Temple and Schur bounds for Fe₄ as a sulfide-bridged chain

All 4 sites are Fe³⁺ (s = 5/2). H = Σ J Sᵢ·Sⱼ over 3 bonds (model values, cm⁻¹):
J = 300 on 2–3, 3–4
J = 200 on 1–2
Bound E(S), the lowest energy of total spin S, and find the ground state's spin.

Bounds are rounded outwards (lower ones down, upper ones up), and the squared elements w and the terms of Schur's sum are rounded up. Errors and differences come from the printed numbers.

With S(…) summing spins, H is H₀ = 300 S(2,4)·S₃ plus V = 200 S₁·S₂. If S(2,4) and S(2,3,4) have spins a and b, H₀ has Kambe's levels ε = −150 a(a+1) + 150 b(b+1) − 1312.5. Also 200 S₁·S₂ ≥ −200×(5/2)×(5/2 + 1) = −1750.

By Weyl, a sector's nth level is at least its nth ε − 1750; ρ is this bound for n = 2. Its first Kambe state has ⟨H⟩ = η ≥ E, where each bond of V adds J × projection factors × the dot product of the groups it joins. V's squared elements w to other states follow from 6j symbols, and only nonzero ones are listed. Temple gives E ≥ η − Σw/(ρ − η) if η < ρ. The Schur complement gives E ≥ L if L < ρ and Σ w/(ε − 1750 − L) ≤ η − L.

S = 0, 6 multiplets: (a, b) = (5, 5/2) at ε = −4500, (4, 5/2) at −3000, (3, 5/2) at −1800, (2, 5/2) at −900, …
  η = −4500 + 200×(6/7)×(−35/4) = −6000, and ρ = −4750.
  To (4, 5/2) at −3000: w = 200²×275/144 < 76389
  Temple: E ≥ −6000 − 76389/1250 ≥ −6061.2.
  Schur: L = −6058.4 works, as 76389/1308.4 ≤ 58.39 ≤ 58.4.

S = 1, 15 multiplets: (a, b) = (5, 5/2) at ε = −4500, (4, 3/2) at −3750, (5, 7/2) at −3450, (4, 5/2) at −3000, …
  η = −4500 + 200×(6/7)×(−31/4) = −40800/7, between −5828.58 and −5828.57, and ρ = −5500.
  To (4, 3/2) at −3750: w = 200²×77/54 < 57038
  To (5, 7/2) at −3450: w = 200²×75/98 < 30613
  To (4, 5/2) at −3000: w = 200²×10571/7056 < 59927
  To (4, 7/2) at −1950: w = 200²×25/2646 < 378
  Temple: E ≥ −5828.58 − 147956/328.57 ≥ −6278.9, worse than Weyl's −6250.
  Schur: L = −6022.3 works, as 57038/522.3 + 30613/822.3 + 59927/1272.3 + 378/2322.3 ≤ 109.21 + 37.23 + 47.11 + 0.17 = 193.72 ≤ 193.72.

S = 2, 21 multiplets: (a, b) = (5, 5/2) at ε = −4500, (4, 3/2) at −3750, (5, 7/2) at −3450, (3, 1/2) at −3000, …
  η = −4500 + 200×(6/7)×(−23/4) = −38400/7, between −5485.715 and −5485.714, and ρ = −5500.
  To (4, 3/2) at −3750: w = 200²×11/3 < 146667
  To (5, 7/2) at −3450: w = 200²×405/196 < 82654
  To (4, 5/2) at −3000: w = 200²×5819/7056 < 32988
  To (4, 7/2) at −1950: w = 200²×5/196 < 1020.5
  Temple fails, as η ≥ ρ.
  Schur: L = −5949.9 works, as 146667/449.9 + 82654/749.9 + 32988/1199.9 + 1020.5/2249.9 ≤ 326 + 110.221 + 27.493 + 0.454 = 464.168 ≤ 464.185.

S = 3, 24 multiplets: (a, b) = (5, 5/2) at ε = −4500, (4, 3/2) at −3750, (5, 7/2) at −3450, (3, 1/2) at −3000, …
  η = −4500 + 200×(6/7)×(−11/4) = −34800/7, between −4971.43 and −4971.42, and ρ = −5500.
  To (4, 3/2) at −3750: w = 200²×11/2 = 220000
  To (5, 7/2) at −3450: w = 200²×675/196 < 137756
  To (4, 5/2) at −3000: w = 200²×1331/7056 < 7546
  To (4, 7/2) at −1950: w = 200²×25/588 < 1701
  Temple fails, as η ≥ ρ.
  Schur: L = −5840.5 works, as 220000/340.5 + 137756/640.5 + 7546/1090.5 + 1701/2140.5 ≤ 646.11 + 215.08 + 6.92 + 0.8 = 868.91 ≤ 869.07.

Diagonalization certifies −6038.834 ≤ E(0) ≤ −6038.833. Errors from that upper end, relative to η − E ≈ −6000 + 6038.833 = 38.833, with Schur and Ritz keeping the lowest Kambe states exactly:
  Weyl: ≥ −6250 (544%)
  Temple: ≥ −6061.2 (58%)
  1 state: ≥ −6058.4 (50%), ≤ −6000 (100%)
  2 states: ≥ −6039.43 (1.5%), ≤ −6037.4 (3.7%)
  3 states: ≥ −6038.850 (0.044%), ≤ −6038.795 (0.098%)
Second-order perturbation theory, −6000 − 76389/1500 ≈ −6050.9, is too low by 31% of η − E.

For other spins Weyl gives E(4) ≥ −6250 from (5, 5/2), E(5) ≥ −6250 from (5, 5/2), E(6) ≥ −5200 from (5, 7/2), and no less for the rest. Schur improves that to E(4) ≥ −5692 and E(5) ≥ −5277.7. So S = 0 is lowest, by between −6022.3 + 6038.833 = 16.533 and −5828.57 + 6038.834 = 210.264 cm⁻¹.